Anticommuting sets for the Ising model in a tilted field on a square

Each site has a spin ½ with Pauli matrices X, Y, Z, and a string is a product of these. Enclose the lowest eigenvalue E₀ of
  (a) H = −2Z₁Z₂ − 2Z₁Z₄ − 2Z₂Z₃ − 2Z₃Z₄ − 4X₁ − 4X₂ − 4X₃ − 4X₄ − Z₁ − Z₂ − Z₃ − Z₄
  (b) H = −Z₁Z₂ − Z₁Z₄ − Z₂Z₃ − Z₃Z₄ − 5X₁ − 5X₂ − 5X₃ − 5X₄ − Z₁ − Z₂ − Z₃ − Z₄

Bounds are rounded outwards (lower ones down, upper ones up). Percentages come from the rounded numbers as printed.

(a) Giving each term its own lowest eigenvalue, E₀ ≥ −28. These terms anticommute:
  Z₁Z₂ with X₁, X₂
  Z₁Z₄ with X₁, X₄
  Z₂Z₃ with X₂, X₃
  Z₃Z₄ with X₃, X₄
  X₁ with Z₁
  X₂ with Z₂
  X₃ with Z₃
  X₄ with Z₄
A sum Σ aP of mutually anticommuting strings squares to Σ a², so it is at least −√(Σ a²). Splitting the terms into such groups,
  −4X₁ − 2Z₁Z₂ ≥ −√(16 + 4) = −2√5
  −4X₂ − 2Z₂Z₃ ≥ −√(16 + 4) = −2√5
  −4X₃ − 2Z₃Z₄ ≥ −√(16 + 4) = −2√5
  −4X₄ − 2Z₁Z₄ ≥ −√(16 + 4) = −2√5
  −Z₁ − Z₂ − Z₃ − Z₄ ≥ −4 (term by term)
and E₀ ≥ −4 − 8√5 ≥ −21.8886.

Putting a = ⟨P⟩ gives Σ⟨P⟩² ≤ 1 on any such set. These inequalities can be added with weights, even where the sets overlap. The weighted sets
  1 × {X₁, Z₁}
  1 × {X₂, Z₂}
  2 × {Z₁Z₂, X₁}
  1 × {X₃, Z₃}
  2 × {Z₂Z₃, X₂}
  1 × {X₄, Z₄}
  2 × {Z₁Z₄, X₄}
  2 × {Z₃Z₄, X₃}
add up to 2⟨Z₁Z₂⟩² + 2⟨Z₁Z₄⟩² + 2⟨Z₂Z₃⟩² + 2⟨Z₃Z₄⟩² + 3⟨X₁⟩² + 3⟨X₂⟩² + 3⟨X₃⟩² + 3⟨X₄⟩² + ⟨Z₁⟩² + ⟨Z₂⟩² + ⟨Z₃⟩² + ⟨Z₄⟩² ≤ 12. By Cauchy–Schwarz, with each squared coupling divided by its coefficient in that sum,
  ⟨H⟩² ≤ 12·(4/2 + 4/2 + 4/2 + 4/2 + 16/3 + 16/3 + 16/3 + 16/3 + 1 + 1 + 1 + 1) = 400,
so E₀ ≥ −20.

For an upper bound, take these blocks side by side (unnormalized, with Z = 1 on ↑):
  7|↑↑⟩ + 3|↑↓⟩ + 3|↓↑⟩ + 2|↓↓⟩ on sites 1 and 2, with ⟨X₁⟩ = ⟨X₂⟩ = 54/71, ⟨Z₁⟩ = ⟨Z₂⟩ = 45/71, ⟨Z₁Z₂⟩ = 35/71
  7|↑↑⟩ + 3|↑↓⟩ + 3|↓↑⟩ + 2|↓↓⟩ on sites 3 and 4, with ⟨X₃⟩ = ⟨X₄⟩ = 54/71, ⟨Z₃⟩ = ⟨Z₄⟩ = 45/71, ⟨Z₃Z₄⟩ = 35/71
A term's mean is the product of its parts' means in the blocks. This gives ⟨H⟩ = −2·(35/71) − 2·(45/71)·(45/71) − 2·(45/71)·(45/71) − 2·(35/71) − 4·(54/71) − 4·(54/71) − 4·(54/71) − 4·(54/71) − 45/71 − 45/71 − 45/71 − 45/71 ≤ −18.2828.

Hence −20 ≤ E₀ ≤ −18.2828, a gap of 9.4% of the trial energy's depth below the spectrum's mean (at 0). Numerically (uncertified) E₀ ≈ −18.4752, so the lower bound has 89% of the slack. In the numerical ground state the sets have Σ⟨P⟩² ≈ 0.95, 0.95, 0.82, 0.95, 0.82, 0.95, 0.82, 0.82. Equality in the bound would need, among other things, ⟨Z₁Z₂⟩ ≈ 0.60, ⟨Z₁Z₄⟩ ≈ 0.60 and ⟨Z₂Z₃⟩ ≈ 0.60, where that state has 0.46, 0.46 and 0.46.

(b) Term by term, E₀ ≥ −28. Grouping the terms,
  −5X₁ − Z₁ ≥ −√(25 + 1) = −√26
  −5X₂ − Z₂ ≥ −√(25 + 1) = −√26
  −5X₃ − Z₃ ≥ −√(25 + 1) = −√26
  −5X₄ − Z₄ ≥ −√(25 + 1) = −√26
  −Z₁Z₂ − Z₂Z₃ − Z₁Z₄ − Z₃Z₄ ≥ −4 (term by term)
and E₀ ≥ −4 − 4√26 ≥ −24.3961.

The weighted sets
  1 × {X₁, Z₁}
  1 × {X₂, Z₂}
  1 × {Z₁Z₂, X₁}
  1 × {X₃, Z₃}
  1 × {Z₂Z₃, X₂}
  1 × {X₄, Z₄}
  1 × {Z₁Z₄, X₄}
  1 × {Z₃Z₄, X₃}
add up to ⟨Z₁Z₂⟩² + ⟨Z₁Z₄⟩² + ⟨Z₂Z₃⟩² + ⟨Z₃Z₄⟩² + 2⟨X₁⟩² + 2⟨X₂⟩² + 2⟨X₃⟩² + 2⟨X₄⟩² + ⟨Z₁⟩² + ⟨Z₂⟩² + ⟨Z₃⟩² + ⟨Z₄⟩² ≤ 8. By Cauchy–Schwarz,
  ⟨H⟩² ≤ 8·(1 + 1 + 1 + 1 + 25/2 + 25/2 + 25/2 + 25/2 + 1 + 1 + 1 + 1) = 464,
so E₀ ≥ −4√29 ≥ −21.5407.

For an upper bound, take these blocks side by side:
  6|↑↑⟩ + 4|↑↓⟩ + 4|↓↑⟩ + 3|↓↓⟩ on sites 1 and 2, with ⟨X₁⟩ = ⟨X₂⟩ = 72/77, ⟨Z₁⟩ = ⟨Z₂⟩ = 27/77, ⟨Z₁Z₂⟩ = 13/77
  6|↑↑⟩ + 4|↑↓⟩ + 4|↓↑⟩ + 3|↓↓⟩ on sites 3 and 4, with ⟨X₃⟩ = ⟨X₄⟩ = 72/77, ⟨Z₃⟩ = ⟨Z₄⟩ = 27/77, ⟨Z₃Z₄⟩ = 13/77
This gives ⟨H⟩ = −13/77 − (27/77)·(27/77) − (27/77)·(27/77) − 13/77 − 5·(72/77) − 5·(72/77) − 5·(72/77) − 5·(72/77) − 27/77 − 27/77 − 27/77 − 27/77 ≤ −20.6874.

Hence −21.5407 ≤ E₀ ≤ −20.6874, a gap of 4.1% of the trial energy's depth below the spectrum's mean (at 0). Numerically E₀ ≈ −20.8019, so the lower bound has 87% of the slack. In the ground state the sets have Σ⟨P⟩² ≈ 0.98, 0.98, 0.93, 0.98, 0.93, 0.98, 0.93, 0.93. Equality in the bound would need, among other things, ⟨Z₁Z₂⟩ ≈ 0.37, ⟨Z₁Z₄⟩ ≈ 0.37 and ⟨Z₂Z₃⟩ ≈ 0.37, where that state has 0.17, 0.17 and 0.17.